One qubit and two modes with transverse coupling

With Pauli matrices X, Y, Z and untruncated oscillators a and b, in units of a's quantum,
H = 1.5Z + a†a + 0.5b†b + 0.6X(a + a†) + 0.4X(b + b†).
Bound the ground energy E from below, by sums of squares and by constraints on the ground state's moments.

Bounds are rounded outwards (lower ones down, upper ones up). Gaps and percentages come from the printed numbers, unless stated otherwise.

H is real and commutes with Z(−1)^(a†a + b†b). A Ritz state with up to 10 quanta gives E ≤ −1.66007007, which is S ≈ 0.160 below the uncoupled level at −1.500. Dropping the squares A†A with A = 0.6X + a and 0.5A†A with A = 0.8X + b leaves −0.68 + 1.5Z, so E ≥ −2.1800, a gap of 3.2 S.

Any other squares A†A may be dropped too, if what remains acts on the qubit alone. Letting A combine a, a†, b, b† and qubit operators of the same symmetry gives −1.6761, closing 97% of that gap. Further terms in A, the best pair first:
Za and Za†: −1.6655, 99% closed (in their place, the pair with Zb would reach about −1.6674).
Zb and Zb†: −1.6623, 99.6% closed.

Pruned and rounded, such a certificate is H = R + Σ Qᵢⱼvᵢ†vⱼ, with Q positive semidefinite and given by its lower triangle:
v = (X, iY, a, a†, b, b†),
Q = [0.91; −0.75, 0.66; 0.39, −0.2, 0.92; 0.21, −0.2, 0, 0.08; 0.23, −0.16, −0.06, 0.02, 0.44; 0.17, −0.16, −0.02, 0.06, 0, 0.06].
Expanding reproduces H's terms with oscillators, here up to adjoints:
Xa: 0.39 + 0.21 = 0.6
Xb: 0.23 + 0.17 = 0.4
a†a: 0.92 + 0.08 = 1
b†b: 0.44 + 0.06 = 0.5
iYa: 0.2 − 0.2 = 0
iYb: 0.16 − 0.16 = 0
ab: −0.02 + 0.02 = 0
b†a: −0.06 + 0.06 = 0
What remains is R = −1.71, so E ≥ −1.71. This short version closes 90% of the first gap.

Allowing every A that is linear in the oscillators is the same as minimizing ⟨H⟩ over moments of degree 2 with all ⟨A†A⟩ ≥ 0, and gives −1.6623. An eigenstate also has ⟨[H, O]⟩ = 0, which that optimum violates. Of the most violated cases, these four gain most, with shares from unrounded bounds:
[H, Xb] = −0.4 − 0.5Xb + 3iYb has the mean 0.0090. Imposed alone, it closes 1.5% of what is left.
[H, Xa] = −0.6 − Xa + 3iYa has the mean 0.0093. Imposed alone, it closes 1.3% of what is left.
[H, iYb] = −0.4Z + 3Xb − 0.5iYb − 1.2(Zab + Za†b) − 0.8(Zb² + Zb†b) has the mean 0.0095. Imposed alone, it closes under 1% of what is left.
[H, iYa] = −0.6Z + 3Xa − iYa − 1.2(Za² + Za†a) − 0.8(Zab + Zb†a) has the mean 0.0091. Imposed alone, it closes under 1% of what is left.
A ground state has ⟨O†[H, O]⟩ ≥ 0 as well, since O cannot lower its energy. The cases that limit the fourth moments are
O = a²: ⟨1.2Xa†²a + 2a†²a²⟩ ≤ 0.
O = ab: ⟨0.4Xa†b†a + 0.6Xa†b†b + 1.5a†b†ab⟩ ≤ 0.
O = b²: ⟨0.8Xb†²b + b†²b²⟩ ≤ 0.

In the table O runs over the products whose commutator fits the degree, and ⟨Oᵢ†[H, Oⱼ]⟩ is a positive matrix.
constraints | moments | lower bound | gap/S | time
degree 2: squares | 17 | −1.6623 | 0.014 | 8 ms
and [H, O] | 17 | −1.66083 | 0.0047 | 8 ms
and O†[H, O] | 17 | −1.66083 | 0.0047 | 20 ms
degree 4: squares alone | 75 | −1.6623 | 0.014 | 30 ms
and O†[H, O] for O = a², ab, b² | 75 | −1.660106 | 2.2e-4 | 30 ms
and [H, O] | 75 | −1.660081 | 6.8e-5 | 30 ms
and O†[H, O] | 75 | −1.66007008* | 6.3e-8 | 60 ms
*Proved, but the solver was too inaccurate to tell whether these constraints give more.
Squares of degree 4 alone gain nothing, as their quartic terms cannot cancel. The solver's residuals are bounded with the ground state's ‖aᵏψ‖ ≤ 0.6ᵏ and ‖bᵏψ‖ ≤ 0.8ᵏ, which follow from taking those powers for O. Maximizing ⟨H⟩ under the last row's constraints gives E ≤ −1.6600700 with no trial state.

With ⟨H⟩ held below the Ritz bound, the sixth row encloses these moments of the equal mixture of ground states:
moment | first row's optimum (uncertified) | proved
⟨Z⟩ | −0.900 | [−0.9042, −0.9040]
⟨Xa⟩ | −0.209 | [−0.2017, −0.2016]
⟨Xb⟩ | −0.189 | [−0.1785, −0.1784]
⟨a²⟩ | 0.126 | [0.1209, 0.1210]
⟨a†a⟩ | 0.060 | [0.0549, 0.0550]
⟨b†b⟩ | 0.058 | [0.0517, 0.0518]